Ground state of a quantum tree with four Dirichlet ends

The wires are EF, CO, DO, EO of length 1; AB, BC, BD, CE, DG, GH, GO of length 2. On each, the Hamiltonian is −d²/dx². At an end marked O, ψ = 0. At the vertices A to H, ψ is continuous and its outgoing slopes add up to zero. Bound the lowest level λ₁.

Bounds are rounded outwards (lower ones down, upper ones up), and the tabulated energies are rounded up. Gaps come from the printed bounds.

The total length is 18, and cutting AB, EF or GH would isolate a part from O, so rearrangement onto an interval with one free end gives λ₁ ≥ π²/1296 ≥ 0.00761.

The torsion function w solves −w″ = 1. Its vertex values, named after the vertices, obey Σ(own − neighbour's)/ℓ = Σℓ/2, summed over a vertex's wires, of lengths ℓ:

A − B = 2
−A + 3B − C − D = 6
−B + 4C − E = 5
−B + 4D − G = 5
−C + 5E − 2F = 4
−2E + 2F = 1
−D + 3G − H = 6
−G + H = 2

So (A, B, C, D, E, F, G, H) = (784, 636, 308, 372, 226, 263, 482, 630)/74.

wire | ℓ | w, with x from the first end | maximum | ∫w | ∫w²
AB | 2 | 392/37 − x²/2 | 392/37 at A | 19.86 | 197.8
BC | 2 | 318/37 − 45x/37 − x²/2 | 318/37 at B | 13.42 | 93.4
BD | 2 | 318/37 − 29x/37 − x²/2 | 318/37 at B | 14.29 | 104.2
CE | 2 | 154/37 + 33x/74 − x²/2 | 4.262 at x = 33/74 | 7.88 | 31.3
DG | 2 | 186/37 + 129x/74 − x²/2 | 6.546 at x = 129/74 | 12.21 | 74.9
EF | 1 | 113/37 + x − x²/2 | 3.554 at F | 3.39 | 11.5
GH | 2 | 241/37 + 2x − x²/2 | 315/37 at H | 15.69 | 123.9
CO | 1 | 154/37 − 271x/74 − x²/2 | 154/37 at C | 2.16 | 6.1
DO | 1 | 186/37 − 335x/74 − x²/2 | 186/37 at D | 2.60 | 8.9
EO | 1 | 113/37 − 189x/74 − x²/2 | 113/37 at E | 1.61 | 3.4
GO | 2 | 241/37 − 167x/74 − x²/2 | 241/37 at G | 7.18 | 32.9

For a positive function, the least value of −w″/w is a lower bound (Barta), so λ₁ ≥ 1/max w ≥ 0.09438. As a trial state, w gives λ₁ ≤ ∫w/∫w² ≈ 100.3/688.3, at most 0.1458.

Grounding one more vertex (ψ = 0 there) gives a lowest level of at most λ₂. The new torsion function peaks at 371/47 for A, 51/7 for B, 49/6 for C, 146/19 for D, 413/41 for E, 10.34 for F, 9.492 for G and 161/16 for H. With B grounded it has A = 2, C = 20/11, D = 18/7, E = 25/11, F = 61/22, G = 37/7, H = 51/7 and peaks at H, so Barta gives λ₂ ≥ 0.137.

The energy of w is 100.3/688.3 ≈ 0.1457, and its variance is 18/688.3 − 0.1457² ≈ 0.00492. Temple's inequality needs λ₂ above that energy, so 0.137 is of no use with w. Each further step solves −v″ = w and replaces w by v. The table gives its energy and variance, and Temple's bound both with λ₂ ≥ 0.137 and with λ₂ ≥ 0.212, which an exact count of levels proves.

step | upper | variance | lower, with 0.137 | with 0.212 | smaller gap/upper | time so far
1 | 0.1458 | 0.00492 | no bound | 0.0714 | 51% | <1 ms
2 | 0.13871 | 0.000215 | no bound | 0.1357 | 2.2% | 1 ms
3 | 0.13801 | 2.6×10⁻⁵ | no bound | 0.13765 | 0.26% | 2 ms
4 | 0.137882 | 5.9×10⁻⁶ | no bound | 0.137802 | 0.058% | 4 ms